Delsarte–Yudin bounds for 153 particles on the sphere S⁴ with the long-range repulsion −r^(3/2)

N = 153 classical particles lie on the unit sphere in ℝ⁵, and r is the chord between two. The energy E sums −r^(3/2) over all 11628 pairs, and E₀ is its minimum.

Bounds are rounded outwards (lower ones down, upper ones up). Gaps come from the printed bounds.

With t = x·y = 1 − r²/2, a pair has f(t) = −(2 − 2t)^(3/4). The zonal polynomials of S⁴ are P₁ = t, P₂ = (5t² − 1)/4, P₃ = (7t³ − 3t)/4, P₄ = (21t⁴ − 14t² + 1)/8, P₅ = (33t⁵ − 30t³ + 5t)/8, P₆ = (429t⁶ − 495t⁴ + 135t² − 5)/64, … By the addition theorem, each structure factor S_k = 1 + (2/153) Σ_pairs P_k(t) is a sum of squares. For h = Σ c_k P_k,
E = 11704.5 c₀ − 76.5 h(1) + Σ_pairs (f − h) + 76.5 Σ_(k≥1) c_k S_k,
so E₀ ≥ 11704.5 c₀ − 76.5 h(1) if h ≤ f and c₁, c₂, … ≥ 0.

Where should h touch f? The uniform moments are ⟨t^j⟩ = 0, 1/5, 0, 3/35, 0, 1/21, 0, 1/33, 0, … If S₁ to S_m vanished, a particle's 152 partners would have Σ t^j = 153⟨t^j⟩ − 1 = −1, 148/5, −1, 424/35, −1, 44/7, −1, 40/11, −1, … up to j = m. Rule m, the Gauss or Radau quadrature for these sums, puts w partners at each root t of a polynomial. As f's derivatives are nonnegative, its Hermite interpolant there is an h ≤ f. Each has c_k ≥ 0, and proves E₀ ≥ 76.5 Σ w f. The last column is the rule's own 1 + Σ w P_(m+1)(t), which no real configuration can make negative. All entries are calculated from the unrounded t and w.
m | polynomial | t (w) | f(t) | lower bound | S_(m+1)
1 | 152t + 1 | −0.007 (152) | −1.690 | −19653 | −37
2 | (t + 1)(755t − 143) | −1 (25.05), 0.189 (126.95) | −2.828, −1.437 | −19373 | −41
3 | 735t² + 20t − 143 | −0.455 (74.79), 0.428 (77.21) | −2.228, −1.107 | −19283.2 | −17
4 | (t + 1)(1001t² − 246t − 143) | −1 (7.37), −0.275 (86.65), 0.520 (57.97) | −2.828, −2.017, −0.9694 | −19267.9 | −18
5 | 931t³ + 70t² − 379t − 10 | −0.664 (34), −0.026 (79.52), 0.615 (38.48) | −2.464, −1.715, −0.8219 | −19260.26 | −8.6
6 | (t + 1)(2583t³ − 581t² − 861t + 83) | −1 (2.84), −0.526 (47.14), 0.093 (71.68), 0.658 (30.34) | −2.828, −2.309, −1.563, −0.7529 | −19258.38 | −8.4
7 | 2163t⁴ + 420t³ − 1302t² − 140t + 83 | −0.779 (16.07), −0.326 (53.85), 0.218 (58.49), 0.693 (23.59) | −2.591, −2.078, −1.399, −0.6929 | −19257.482 | −3.6
8 | (t + 1)(2739t⁴ − 156t³ − 1494t² + 52t + 83) | −1 (1.17), −0.685 (23.74), −0.233 (53.93), 0.269 (51.87), 0.706 (21.29) | −2.828, −2.488, −1.967, −1.329, −0.6722 | −19257.299 | −1.3
9 | 1584t⁵ + 1155t⁴ − 1020t³ − 630t² + 100t + 35 | −0.901 (4.01), −0.622 (25.65), −0.197 (51.9), 0.283 (49.63), 0.708 (20.81) | −2.723, −2.418, −1.924, −1.310, −0.6681 | −19257.275 | 5.1
At m = 10, the rule has a root outside (−1, 1). Rule 9 has S₁₁ = 5.2, S₁₂ = −3.7, S₁₃ = −1.1, S₁₄ = 2.4, S₁₅ = 0.79.

For an explicit h of degree 5, round the nodes to −0.7, −0.7, 0, 0, 0.6, 0.6 (doubled where h is tangent). Calculated unrounded and shown to 6 decimals, f's divided differences are
order 0: −2.503855, −2.503855, −1.681793, −1.681793, −0.845897, −0.845897
order 1: 1.104642, 1.174375, 1.261345, 1.39316, 1.586057
order 2: 0.099618, 0.124243, 0.219692, 0.321495
order 3: 0.035178, 0.073422, 0.169673
order 4: 0.029419, 0.074039
order 5: 0.034323
h = −2.503855 + 1.104642(t + 0.7) + 0.099618(t + 0.7)² + 0.035178(t + 0.7)²t + 0.029419(t + 0.7)²t² + 0.034323(t + 0.7)²t²(t − 0.6)
= −1.681793 + 1.261345t + 0.153192t² + 0.064351t³ + 0.056877t⁴ + 0.034323t⁵
= −1.646279 + 1.297096 P₁ + 0.152888 P₂ + 0.054602 P₃ + 0.021667 P₄ + 0.008321 P₅.
Here f − h = (t + 0.7)²t²(t − 0.6)² f⁽⁶⁾(ξ)/720 ≥ 0, h(1) = −0.111705 and E₀ ≥ −19260.4.

Rule 9 violates S₁₂ ≥ 0. Linear programs go further, with h ≤ f proved in interval arithmetic.
degree | k > 9 held at S_k ≈ 0 | nearest shells t (w) with w ≥ 0.01, uncertified | lower bound | next S_k ≤ −0.002 (k ≤ 28) | seconds
12 | 12 | −0.172 (48.07), 0.288 (48.59), 0.709 (20.69) | −19257.271 | S₁₃ = −3.7 | 0.07
13 | 12, 13 | −0.049 (27.92), 0.302 (44.59), 0.71 (20.42) | −19257.264 | S₁₄ = −1.3 | 0.07
14 | 12, 13, 14 | 0.013 (24.04), 0.311 (41.91), 0.71 (20.3) | −19257.262 | S₁₅ = −0.67 | 0.08
15 | 12, 13, 14, 15 | 0.047 (22.51), 0.315 (40.29), 0.71 (20.26) | −19257.261 | S₁₉ = −0.61 | 0.08
28 | 12, 13, 14, 15, 19 | 0.066 (20.71), 0.317 (39.58), 0.71 (20.25) | −19257.261 | – | 0.1

The best of 38 numerical descents has, numerically, 153 inequivalent sites, with t from −1 to 0.795. Its verified energy gives −19257.261 ≤ E₀ ≤ −19257.159. Random positions average −19135.4, so the correlation energy (the amount that the upper bound saves) is 121.8. Relative to the correlation energy, the gap is 325% at degree 1, 95% at 2, 21% at 3, 8.8% at 4, 2.5% at 5, 1.0% at 6, 0.27% at 7, 0.11% at 8, 0.095% at 9, 0.092% at 12, 0.086% at 13, 0.085% at 14, 0.084% at 15 and 0.084% at 28.

Of the remaining gap of 0.102, Σ (f − h) supplies 27.5% (all shares are uncertified, and from unrounded values). Here the trial's pairs are assigned to the relaxed optimum's nearest shell in t:
r | partners, relaxed | partners, trial | share of gap
0.761 | 20.2 | 20.88 | 24.6%
1.169 | 39.6 | 37.83 | 2.5%
1.366 | 20.7 | 23.59 | 0.1%
1.549 | 20.9 | 18.39 | under 0.1%
1.626 | 27.5 | 28.27 | under 0.1%
1.803 | 7.61 | 8.77 | under 0.1%
1.859 | 14.4 | 13.02 | 0.1%
1.996 | 1.07 | 1.24 | 0.2%
The S_k supply 72.5%, with 11.2% from those that the next table leaves out. Forbidding P_k at degree 28 adds the last column to the relative gap. A 0 means zero within the solvers' tolerance.
k | c_k | relaxed S_k | trial S_k | share of gap | loss
1 | 1.30 | 0 | 0 | 0% | 6600%
2 | 0.157 | 0 | 1.1×10⁻⁶ | under 0.1% | 260%
7 | 0.00366 | 0 | 0.026 | 7.1% | 0.72%
8 | 0.00136 | 0 | 0.26 | 26.5% | 0.099%
9 | 0.000313 | 0 | 1.0 | 24.0% | 0.0048%
10 | 0 | 6.6 | 4.6 | 0% | 0
11 | 0 | 0.68 | 0.55 | 0% | 0
12 | 7.74×10⁻⁵ | 0 | 0.62 | 3.7% | 0.0086%

No slack term can exceed the gap, so a ground state has S₁ ≤ 0.102/(76.5c₁) ≤ 0.0011, or |Σx| ≤ 0.42.